Diamagnetism and the Landau bound combined

(a) A particle in the plane has H = Π² + V, where Π = p − A and ħ = 2m = 1. The field curl A is B = 3r + 8, and V = 4r⁶. Enclose its lowest energy E₀ over all angular momenta.
(b) As in (a), with B = 9r/2 + 8.
(c) As in (a), with B = 6r + 8.

Bounds are rounded outwards (lower ones down, upper ones up). Gaps and percentages come from the rounded numbers as printed.

(a) As [Π₁, Π₂] = iB, Π² − B is a square. By the diamagnetic inequality also Π² ≥ div W − W² for any radial field W, with div W = W′ + W/r. Mixing them in shares θ and 1 − θ gives H ≥ U = V + θB + (1 − θ)(div W − W²).

θ = 1 has U = 4r⁶ + 3r + 8, and so E₀ ≥ 8.

θ = 0 with W = r³ + 2r has
  U = 4r⁶ + (−r⁶ − 4r⁴ + 4) = 3r⁶ − 4r⁴ + 4
  U − 23/8 = 3r⁶ − 4r⁴ + 9/8 = 3r²(r² − 1)² + 2(r² − 3/4)² ≥ 0
so E₀ ≥ 23/8 = 2.875.

θ = 9/10 with W = 5r + 1/2 has
  U = 4r⁶ + (9/10)(3r + 8) + (1/10)(−25r² − 5r + 39/4 + 1/(2r)) = 4r⁶ − 5r²/2 + 11r/5 + 327/40 + 1/(20r)
  r(U − 131/15) = 4r⁷ − 5r³/2 + 11r²/5 − 67r/120 + 1/20 = (r − 1/2)²[(r − 1/4)²(4r³ + 32r²/15 + 8r/3 + 16/5) + 58r⁴/15 + 23r³/20] + 11r³/60 + r²/15 ≥ 0
so E₀ ≥ 131/15 > 8.733.

Upper bound. Take A azimuthal, of size r² + 4r. Radial states see the potential 4r⁶ + r⁴ + 8r³ + 16r². The state ψ = e^(−a²r²/2) has ⟨rⁿ⁺²⟩/⟨rⁿ⟩ = (n + 2)/(2a²) and ⟨r⟩ = √π/(2a), and kinetic energy a². So ⟨H⟩ = a² + 24/a⁶ + 2/a⁴ + 6√π/a³ + 16/a², which has a minimum near a = 2.27, and a = 7/3 gives E₀ ≤ 49/9 + 17496/117649 + 162/2401 + 162√π/343 + 144/49 < 9.437.

So 8.733 ≤ E₀ ≤ 9.437, a gap of 7.6% of ⟨Π²⟩ (9.24). Numerically (uncertified) E₀ ≈ 9.4003. On the same scale the lower bounds 8.000, 2.875 and 8.733 miss it by 15%, 71% and 7.2%, and the upper by 0.40%.

(b) θ = 1 has U = 4r⁶ + 9r/2 + 8, and so E₀ ≥ 8.

θ = 0 with W = r³ + 2r has
  U = 4r⁶ + (−r⁶ − 4r⁴ + 4) = 3r⁶ − 4r⁴ + 4
  U − 23/8 = 3r⁶ − 4r⁴ + 9/8 = 3r²(r² − 1)² + 2(r² − 3/4)² ≥ 0
so E₀ ≥ 23/8 > 2.87.

θ = 9/10 with W = 7r + 1/3 has
  U = 4r⁶ + (9/10)(9r/2 + 8) + (1/10)(−49r² − 14r/3 + 125/9 + 1/(3r)) = 4r⁶ − 49r²/10 + 43r/12 + 773/90 + 1/(30r)
  r(U − 55/6) = 4r⁷ − 49r³/10 + 43r²/12 − 26r/45 + 1/30 = (r − 2/3)²[(1849/480)(r − 6/43)² + 4r⁵ + 16r⁴/3 + 16r³/3 + 49r²/60] + 311r⁴/4320 + 4r³/135 ≥ 0
so E₀ ≥ 55/6 > 9.16.

Upper bound. Take A azimuthal, of size 3r²/2 + 4r. Radial states see the potential 4r⁶ + 9r⁴/4 + 12r³ + 16r². The state ψ = e^(−a²r²/2) has ⟨rⁿ⁺²⟩/⟨rⁿ⟩ = (n + 2)/(2a²) and ⟨r⟩ = √π/(2a), and kinetic energy a². So ⟨H⟩ = a² + 24/a⁶ + 9/(2a⁴) + 9√π/a³ + 16/a², which has a minimum near a = 2.34, and a = 7/3 gives E₀ ≤ 49/9 + 17496/117649 + 729/4802 + 243√π/343 + 144/49 < 9.94.

So 9.16 ≤ E₀ ≤ 9.94, a gap of 8.0% of ⟨Π²⟩ (9.79). Numerically (uncertified) E₀ ≈ 9.918. On the same scale the lower bounds 8.00, 2.87 and 9.16 miss it by 20%, 72% and 7.7%, and the upper by 0.22%.

(c) θ = 1 has U = 4r⁶ + 6r + 8, and so E₀ ≥ 8.

θ = 0 with W = r³ + 2r has
  U = 4r⁶ + (−r⁶ − 4r⁴ + 4) = 3r⁶ − 4r⁴ + 4
  U − 23/8 = 3r⁶ − 4r⁴ + 9/8 = 3r²(r² − 1)² + 2(r² − 3/4)² ≥ 0
so E₀ ≥ 23/8 = 2.875.

θ = 9/10 with W = 13r/2 + 1 has
  U = 4r⁶ + (9/10)(6r + 8) + (1/10)(−169r²/4 − 13r + 12 + 1/r) = 4r⁶ − 169r²/40 + 41r/10 + 42/5 + 1/(10r)
  r(U − 19/2) = 4r⁷ − 169r³/40 + 41r²/10 − 11r/10 + 1/10 = (r − 2/3)²[(r − 1/4)²[(r − 1)²(4r + 7/2) + 3r + 1/10] + 71r⁴/6 + 2r³] + 5r⁵/6 + 1343r⁴/4320 ≥ 0
so E₀ ≥ 19/2 = 9.5.

Upper bound. Take A azimuthal, of size 2r² + 4r. Radial states see the potential 4r⁶ + 4r⁴ + 16r³ + 16r². The state ψ = e^(−a²r²/2) has ⟨rⁿ⁺²⟩/⟨rⁿ⟩ = (n + 2)/(2a²) and ⟨r⟩ = √π/(2a), and kinetic energy a². So ⟨H⟩ = a² + 24/a⁶ + 8/a⁴ + 12√π/a³ + 16/a², which has a minimum near a = 2.42, and a = 12/5 gives E₀ ≤ 144/25 + 15625/124416 + 625/2592 + 125√π/144 + 25/9 < 10.444.

So 9.500 ≤ E₀ ≤ 10.444, a gap of 9.2% of ⟨Π²⟩ (10.3). Numerically (uncertified) E₀ ≈ 10.4178. On the same scale the lower bounds 8.000, 2.875 and 9.500 miss it by 23%, 73% and 8.9%, and the upper by 0.25%.